Bounds from concavity in the extended Hubbard model on a two-dimensional net with four-rings, 8-rings and four sites per cell at n = 1

Spin-½ electrons move on an infinite two-dimensional lattice with sites A, B, C and D in each cell. Each cell's bonds, with the far end's cell offset in brackets, are of four types:
  α: A–C, A–D
  β: B–C, B–D
  γ: C–D(0,1)
  δ: B–B(1,1)
Coordination numbers are 2 for A, 4 for B, and 3 for C and D.

  H = Σ_bonds [−t T_ij + V q_i q_j] + Σ_sites (U/2) q_i²,

with T_ij = Σ_σ (c†_iσ c_jσ + h.c.) and q_i = n_i − 1. Here t = 1, V = 2 and U = 2. There is n = 1 electron per site, and e is the ground-state energy per site. What do energy bounds at other values of V prove about w = ⟨∂H/∂V⟩ per site, in any ground state at V = 2?

Bounds on e and w are rounded outwards (lower ones down, upper ones up). Gaps come from the printed numbers.

Here w = 0.5⟨q_i q_j on α bonds⟩ + 0.5⟨q_i q_j on β bonds⟩ + 0.25⟨q_i q_j on γ bonds⟩ + 0.25⟨q_i q_j on δ bonds⟩, averaged over equivalent terms. The ground state at V = 2 is a trial state at any other V, so e(V) ≤ e(2) + (V − 2)w. A lower bound at a larger V therefore limits w from below, and one at a smaller V from above.

Lower bounds come from Anderson's argument. In a symmetry-averaged state equivalent terms have equal means, so one cell of H has the same mean as any cluster operator h with the same total coefficient for each type of term. That mean is at least the lowest level of h over all particle numbers, or the sum of these if several clusters share h. The equivalent sites are C ~ D. The coefficients are optimized on the sites A00 B00 C00 D01 (I) and B00 C00 D00 B11 (II), and then on B00 C10 A11 B11 C11 D11 D12 B22, in 2 s a point. Sites are named by position, so B10 is site B of cell (1,0). Upper bounds are from mean-field states or strips in matrix-product states of bond dimension up to 64. The gap between the two is given relative to the energy that the upper bound gains over uncorrelated sites, filled at random so as to minimize just the on-site terms. These have energy 0.

At V = 2, with sites numbered from 1 as listed, the coefficients on four sites round to
  h on I = −2 T_13 − 0.98 T_23 − T_34 + q_1² + 0.92 q_2² − 0.82 q_3² + 1.62 q_4² + 4 q_1 q_3 + 1.98 q_2 q_3 + 2 q_3 q_4.
  h on II = −1.02(T_12 + T_13)/2 − T_14 − 1.28 q_1² + 1.36 q_4² + 1.2(q_2² + q_3²)/2 + 2.02(q_1 q_2 + q_1 q_3)/2 + 2 q_1 q_4.
With 0, 1, 2, … electrons the lowest levels are about 10.70, 2.07, −6.759, −6.753, −6.759, −6.753, −6.759, 2.07, 10.70 on I; 5.30, 1.13, −3.464, −3.32, −3.464, −3.32, −3.464, 1.13, 5.30 on II. The proved minima give e ≥ [−6.7589 − 3.4643]/4 = −2.5558. A separate certificate, not shown, has less rounded coefficients, and its own minima over all particle numbers give −2.5557.

At V = 4, the coefficients on four sites round to
  h on I = −2 T_13 − 0.9 T_23 − T_34 + q_1² + 3.09 q_2² − 5.73 q_3² + 3.92 q_4² + 8 q_1 q_3 + 3.69 q_2 q_3 + 4 q_3 q_4.
  h on II = −1.1(T_12 + T_13)/2 − T_14 − 5.74 q_1² + 3.65 q_4² + 3.81(q_2² + q_3²)/2 + 4.31(q_1 q_2 + q_1 q_3)/2 + 4 q_1 q_4.
The levels are about 17.97, 6.17, −14.008, −14.009, −14.009, −14.009, −14.008, 6.17, 17.97 on I; 10.03, 2.18, −6.887, −6.75, −6.887, −6.75, −6.887, 2.18, 10.03 on II. The proved minima give e ≥ [−14.0094 − 6.8870]/4 = −5.2241. A separate certificate with less rounded coefficients gives −5.2237.

The table's other lower bounds, including all those on 8 sites, come from separate certificates that are not shown. Unless stated otherwise, what follows uses the better lower bound in each row.
V | lower bound, 4 sites | lower bound, 8 sites | upper bound | gap
0 | −1.4099 | −1.1254 | – | –
0.5 | −1.5407 | −1.2144 | – | –
1 | −1.7364 | −1.3680 | −1.2505 | 9.4%
1.5 | −2.0663 | −1.7639 | – | –
2 | −2.5557 | −2.3613 | −2.3518 | 0.40%
3 | −3.8204 | −3.7253 | – | –
4 | −5.2237 | −5.1632 | −5.1621 | 0.021%
6 | −8.1401 | −8.1051 | – | –
8 | −11.1023 | −11.0775 | – | –

The chords from V = 2 are:
  to 0: w ≤ (−2.3518 + 1.1254)/2 ≤ −0.613
  to 0.5: w ≤ (−2.3518 + 1.2144)/1.5 ≤ −0.758
  to 1: w ≤ (−2.3518 + 1.3680) ≤ −0.983
  to 1.5: w ≤ (−2.3518 + 1.7639)/0.5 ≤ −1.175
  to 3: w ≥ (−3.7253 + 2.3518) ≥ −1.374
  to 4: w ≥ (−5.1632 + 2.3518)/2 ≥ −1.406
  to 6: w ≥ (−8.1051 + 2.3518)/4 ≥ −1.439
  to 8: w ≥ (−11.0775 + 2.3518)/6 ≥ −1.455
So −1.374 ≤ w ≤ −1.175, from V = 3 and 1.5. The trial state has −1.300 (uncertified). With four sites the range is −1.436 to −0.615.

At V = 1 the best chords go to 1.5 and 0: w ≥ (−1.7639 + 1.2505)/0.5 ≥ −1.027 and w ≤ (−1.2505 + 1.1254) ≤ −0.125, against −0.755 in the trial state.
At V = 4 the best chords go to 6 and 3: w ≥ (−8.1051 + 5.1621)/2 ≥ −1.472 and w ≤ (−5.1621 + 3.7253) ≤ −1.436, against −1.456 in the trial state.
Thus w falls by at least 0.409 from V = 1 to 4. Concavity also fills in the table: e(2.5) is at least the average of −2.3613 and −3.7253, so at least −3.0433, and at most −2.3518 + 0.5 × (−1.175) ≤ −2.9393.